A ladder of bounds on the lowest ¹A₁g, ³Eu and ¹Eu levels of He₄H⁷⁺ (centred square, R = 1.25 bohr)

Two electrons move in the continuum around fixed nuclei: He(1), He(2), He(3) and He(4) go round a square, at a distance R from H at its centre, where R = 1.25. In atomic units Ĥ = h₁ + h₂ + 1/r₁₂, with h = −∇²/2 − 1/r_H − 2/r_He(1) − 2/r_He(2) − 2/r_He(3) − 2/r_He(4). Energies omit the nuclear repulsion, 4·2/1.25 + 4·4/1.7678 + 2·4/2.5 ≈ 18.651. The point group is D4h, with H at (0, 0, 0) and He(1) at (1.25, 0, 0) and the others placed by symmetry. In each of the sectors ¹A₁g (totally symmetric), ³Eu (transforming like x) and ¹Eu, the levels are E₀ ≤ E₁ ≤ …, with each multiplet counted once. Enclose E₀.

Bounds are rounded outwards (lower ones and ρ down, upper ones up). Percentage gaps come from the printed numbers.

The simplest bound unites the centres. With the hydrogen-like g_A = −∇²/2 − 9/r_A, h = (1/9)g_H + (2/9)g_He(1) + (2/9)g_He(2) + (2/9)g_He(3) + (2/9)g_He(4), so dropping the repulsion and filling each g's shells gives at least −81 for singlets (1s²) and −50.625 for triplets (1s 2s). The states of h below −1.72 are counted by the eigenvalues above 1 of its Birman–Schwinger kernel. Expanding that in 1925 Sturmians, with a bound on the rest, shows that eigenvalue number 33 is at most 0.976, so there are only 32: 6×a₁g + 6×eu + 2×b₁g + 3×a₂u + 2×b₂g + 2×eg + b₂u + b₁u + a₂g. Gaussian orbitals |i⟩ approximate those, and eg + 2×eu + a₁g more allow for correlation. Bounds on their residuals prove h ≥ Σ eᵢ|i⟩⟨i| − 1.72(1 − P), where P projects on all 39. These are the main ones used below, with their radius about the centre of charge, their mean inverse distance from each kind of centre (which shows where they sit) and their e:

orbital | √⟨r²⟩ | ⟨1/r_H⟩ | ⟨1/r_He(1)⟩ | e
1a₁g | 1.06 | 1.35 | 0.87 | −6.823
1eu | 1.33 | 0.87 | 0.94 | −5.834
1b₁g | 1.45 | 0.76 | 1.00 | −5.173
2a₁g | 1.44 | 1.32 | 0.80 | −4.368
2eu | 2.0 | 0.60 | 0.65 | −2.973

¹A₁g has 7·8/2 (a₁g⊗a₁g) + 8·9/2 (eu⊗eu) + 2·3/2 (b₁g⊗b₁g) + 3·4/2 (a₂u⊗a₂u) + 2·3/2 (b₂g⊗b₂g) + 3·4/2 (eg⊗eg) + 1·2/2 (b₂u⊗b₂u) + 1·2/2 (b₁u⊗b₁u) + 1·2/2 (a₂g⊗a₂g) = 85 configurations. ³Eu has 7·8 (a₁g⊗eu) + 8·2 (eu⊗b₁g) + 8·2 (eu⊗b₂g) + 8·1 (eu⊗a₂g) + 3·3 (a₂u⊗eg) + 3·1 (eg⊗b₂u) + 3·1 (eg⊗b₁u) = 111 configurations. ¹Eu has 7·8 (a₁g⊗eu) + 8·2 (eu⊗b₁g) + 8·2 (eu⊗b₂g) + 8·1 (eu⊗a₂g) + 3·3 (a₂u⊗eg) + 3·1 (eg⊗b₂u) + 3·1 (eg⊗b₁u) = 111 configurations. Without repulsion a configuration has its bare energy, the sum of its e. A state with an electron outside P is only known to lie above −6.823 − 1.72 = −8.543, a ceiling on every bound from these orbitals. Bazley's projection restores part of the repulsion: by Cauchy–Schwarz, 1/r₁₂ is at least the operator that is (Q r₁₂ Q)⁻¹ on a set Q of configurations and 0 elsewhere, so that replacement lowers every level.

Alone in Q, a configuration is lifted by 1/⟨r₁₂⟩, which is less than its true ⟨1/r₁₂⟩, while the others stay at their bare energies. The lowest few are:

sector | configuration | bare | ⟨r₁₂⟩ | bare + 1/⟨r₁₂⟩ | ⟨1/r₁₂⟩
¹A₁g | (1a₁g)² | −6.823 − 6.823 = −13.646 | 1.375 | −12.92 | 0.941
¹A₁g | (1eu)² | −5.834 − 5.834 = −11.668 | 1.662 | −11.07 | 0.941
¹A₁g | 1a₁g 2a₁g | −6.823 − 4.368 = −11.191 | 1.555 | −10.55 | 0.978
¹A₁g | (1b₁g)² | −5.173 − 5.173 = −10.346 | 1.877 | −9.81 | 0.776
³Eu | 1a₁g 1eu | −6.823 − 5.834 = −12.657 | 1.864 | −12.12 | 0.605
³Eu | 1eu 1b₁g | −5.834 − 5.173 = −11.007 | 2.155 | −10.54 | 0.521
³Eu | 1eu 2a₁g | −5.834 − 4.368 = −10.202 | 1.951 | −9.69 | 0.633
³Eu | 1a₁g 2eu | −6.823 − 2.973 = −9.796 | 2.082 | −9.32 | 0.567
¹Eu | 1a₁g 1eu | −6.823 − 5.834 = −12.657 | 1.289 | −11.88 | 1.02
¹Eu | 1eu 1b₁g | −5.834 − 5.173 = −11.007 | 1.466 | −10.32 | 1.01
¹Eu | 1eu 2a₁g | −5.834 − 4.368 = −10.202 | 1.633 | −9.59 | 0.816
¹Eu | 1a₁g 2eu | −6.823 − 2.973 = −9.796 | 2.065 | −9.31 | 0.620

With Q made of all configurations of the lowest orbitals (37 s in all), each sector's first two levels are bounded as follows:

orbitals | size of Q in ¹A₁g | E₀ ≥ | E₁ ≥ | size of Q in ³Eu | E₀ ≥ | E₁ ≥ | size of Q in ¹Eu | E₀ ≥ | E₁ ≥
1 | 1 | −12.919 | −11.668 | 0 | −12.657 | −11.007 | 0 | −12.657 | −11.007
3 | 2 | −12.882 | −11.191 | 1 | −12.121 | −11.007 | 1 | −11.882 | −11.007
4 | 3 | −12.878 | −11.191 | 2 | −12.115 | −10.533 | 2 | −11.850 | −10.245
5 | 5 | −12.849 | −10.961 | 3 | −12.096 | −10.533 | 3 | −11.849 | −10.244
7 | 7 | −12.844 | −10.955 | 4 | −12.094 | −10.530 | 4 | −11.843 | −10.242
12 | 13 | −12.839 | −10.948 | 11 | −12.092 | −10.523 | 11 | −11.833 | −10.215
17 | 24 | −12.830 | −10.929 | 23 | −12.083 | −10.511 | 23 | −11.812 | −10.199
32 | 60 | −12.827 | −10.920 | 76 | −12.080 | −10.507 | 76 | −11.802 | −10.188
36 | 70 | −12.823 | −10.911 | 92 | −12.077 | −10.505 | 92 | −11.792 | −10.186
39 | 85 | −12.819 | −10.907 | 111 | −12.076 | −10.504 | 111 | −11.789 | −10.174

For a normalized ψ of K symmetrized correlated Gaussians, λ = ⟨Ĥ⟩ is an upper bound and r = (Ĥ − λ)ψ is the residual. If λ < ρ ≤ E₁, then (Ĥ − E₀)(Ĥ − ρ) ≥ 0, which gives Temple's E₀ ≥ λ − ‖r‖²/(ρ − λ). Even with half its kinetic energy, h is certified to stay above −9.5. So with T the electrons' kinetic energy and any s > 0, Ĥ + c ≥ (T + s)/2 for c = 19 + s/2. Dividing the product by Ĥ + c discounts the residual's short wavelengths, and gives the weighted bound E₀ ≥ λ − μ(ρ + c)/(ρ − λ) for a certified μ ≥ 2⟨r|(T + s)⁻¹|r⟩. Both norms are rounded up far enough to cover the rounding of λ.

¹A₁g has ρ = −10.907, s = 5 and c = 21.5:

K | λ | ‖r‖² | μ | Temple's bound | weighted bound | seconds
2 | −12.655 | 6.21 | 0.205 | −16.21 | −13.898 | 0.1
4 | −12.727 | 5.70 | 0.120 | −15.86 | −13.426 | 0.2
8 | −12.767 | 2.48 | 0.0345 | −14.11 | −12.964 | 0.5
16 | −12.7841 | 1.66 | 0.00716 | −13.669 | −12.8246 | 1.5
32 | −12.78682 | 0.840 | 0.00121 | −13.234 | −12.79364 | 4.5
64 | −12.787257 | 0.335 | 0.000128 | −12.966 | −12.787979 | 15
128 | −12.7873025 | 0.136 | 1.19×10⁻⁵ | −12.8597 | −12.7873696 | 54

In the last row ρ − λ = 1.8803025, so the weighted bound subtracts 1.19×10⁻⁵·10.593/1.8803025 ≤ 0.0000671.

³Eu has ρ = −10.504, s = 5 and c = 21.5:

K | λ | ‖r‖² | μ | Temple's bound | weighted bound | seconds
4 | −11.970 | 6.26 | 0.144 | −16.25 | −13.051 | 0.1
8 | −12.039 | 4.66 | 0.0483 | −15.08 | −12.385 | 0.3
16 | −12.058 | 3.07 | 0.0148 | −14.04 | −12.163 | 0.8
32 | −12.0642 | 1.32 | 0.00259 | −12.911 | −12.0825 | 2.5
64 | −12.06527 | 0.714 | 0.000355 | −12.523 | −12.06778 | 9.5
128 | −12.065410 | 0.250 | 4.25×10⁻⁵ | −12.226 | −12.065710 | 33
256 | −12.0654241 | 0.0970 | 5.51×10⁻⁶ | −12.1276 | −12.0654630 | 130

In the last row ρ − λ = 1.5614241, so the weighted bound subtracts 5.51×10⁻⁶·10.996/1.5614241 ≤ 0.0000389.

¹Eu has ρ = −10.174, s = 5 and c = 21.5:

K | λ | ‖r‖² | μ | Temple's bound | weighted bound | seconds
4 | −11.632 | 7.76 | 0.190 | −16.96 | −13.108 | 0.2
8 | −11.705 | 5.44 | 0.0726 | −15.26 | −12.243 | 0.4
16 | −11.732 | 3.16 | 0.0199 | −13.77 | −11.877 | 0.9
32 | −11.7404 | 1.81 | 0.00393 | −12.90 | −11.7689 | 2.6
64 | −11.74196 | 0.702 | 0.000590 | −12.190 | −11.74623 | 7.2
128 | −11.742176 | 0.313 | 6.73×10⁻⁵ | −11.942 | −11.742663 | 28
256 | −11.7421997 | 0.112 | 8.63×10⁻⁶ | −11.8137 | −11.7422621 | 120

In the last row ρ − λ = 1.5681997, so the weighted bound subtracts 8.63×10⁻⁶·11.326/1.5681997 ≤ 0.0000624.

Here are the lower bounds together. In brackets is each one's gap to the best upper bound, relative to the ionization energy (the ion's ground energy, from a separate trial function, less this level's upper bound: −6.821 + 12.787 = 5.966 for ¹A₁g, −6.821 + 12.065 = 5.244 for ³Eu, −6.821 + 11.742 = 4.921 for ¹Eu).

method | ¹A₁g | ³Eu | ¹Eu
united centres | −81 (1143%) | −50.625 (735%) | −81 (1407%)
bare | −13.646 (14%) | −12.657 (11%) | −12.657 (19%)
Bazley, one configuration | −12.919 (2.2%) | −12.121 (1.1%) | −11.882 (2.8%)
Bazley, 39 orbitals | −12.819 (0.53%) | −12.076 (0.20%) | −11.789 (0.95%)
Temple | −12.8597 (1.2%) | −12.1276 (1.2%) | −11.8137 (1.5%)
weighted | −12.7873696 (0.0011%) | −12.0654630 (0.00074%) | −11.7422621 (0.0013%)
E₀ ∈ | [−12.7873696, −12.7873025] | [−12.0654630, −12.0654241] | [−11.7422621, −11.7421997]

³Eu − ¹A₁g is in [0.7218395, 0.7219455], and the first row whose bound on ³Eu proves that order is "bare". ¹Eu − ¹A₁g is in [1.0450404, 1.0451699], and the first row whose bound on ¹Eu proves that order is "bare". Adding at least 18.650 for the centres puts ¹A₁g above 5.862, at least 9.862 above separated ground-state He⁺ + He⁺ + He²⁺ + He²⁺ + H⁺ (−2 − 2 = −4). Adding at least 18.650 for the centres puts ³Eu above 6.584, at least 10.584 above separated ground-state He⁺ + He⁺ + He²⁺ + He²⁺ + H⁺. The lowest triplet is ³Eu, as the same methods give ³B₁g ≥ −11.378, ³A₂g ≥ −11.076, ³A₁g ≥ −10.558 and at least −10.494 in every other sector. The last trial functions have these means, which are not bounds (Σ runs over the electrons, and equivalent centres are averaged):

state | kinetic energy | r₁₂ | 1/r₁₂ | Σ1/r_H | Σ1/r_He(1)
¹A₁g | 2.990 | 1.58 | 0.781 | 2.499 | 1.757
³Eu | 4.018 | 1.96 | 0.571 | 2.125 | 1.816
¹Eu | 3.982 | 1.50 | 0.823 | 2.162 | 1.798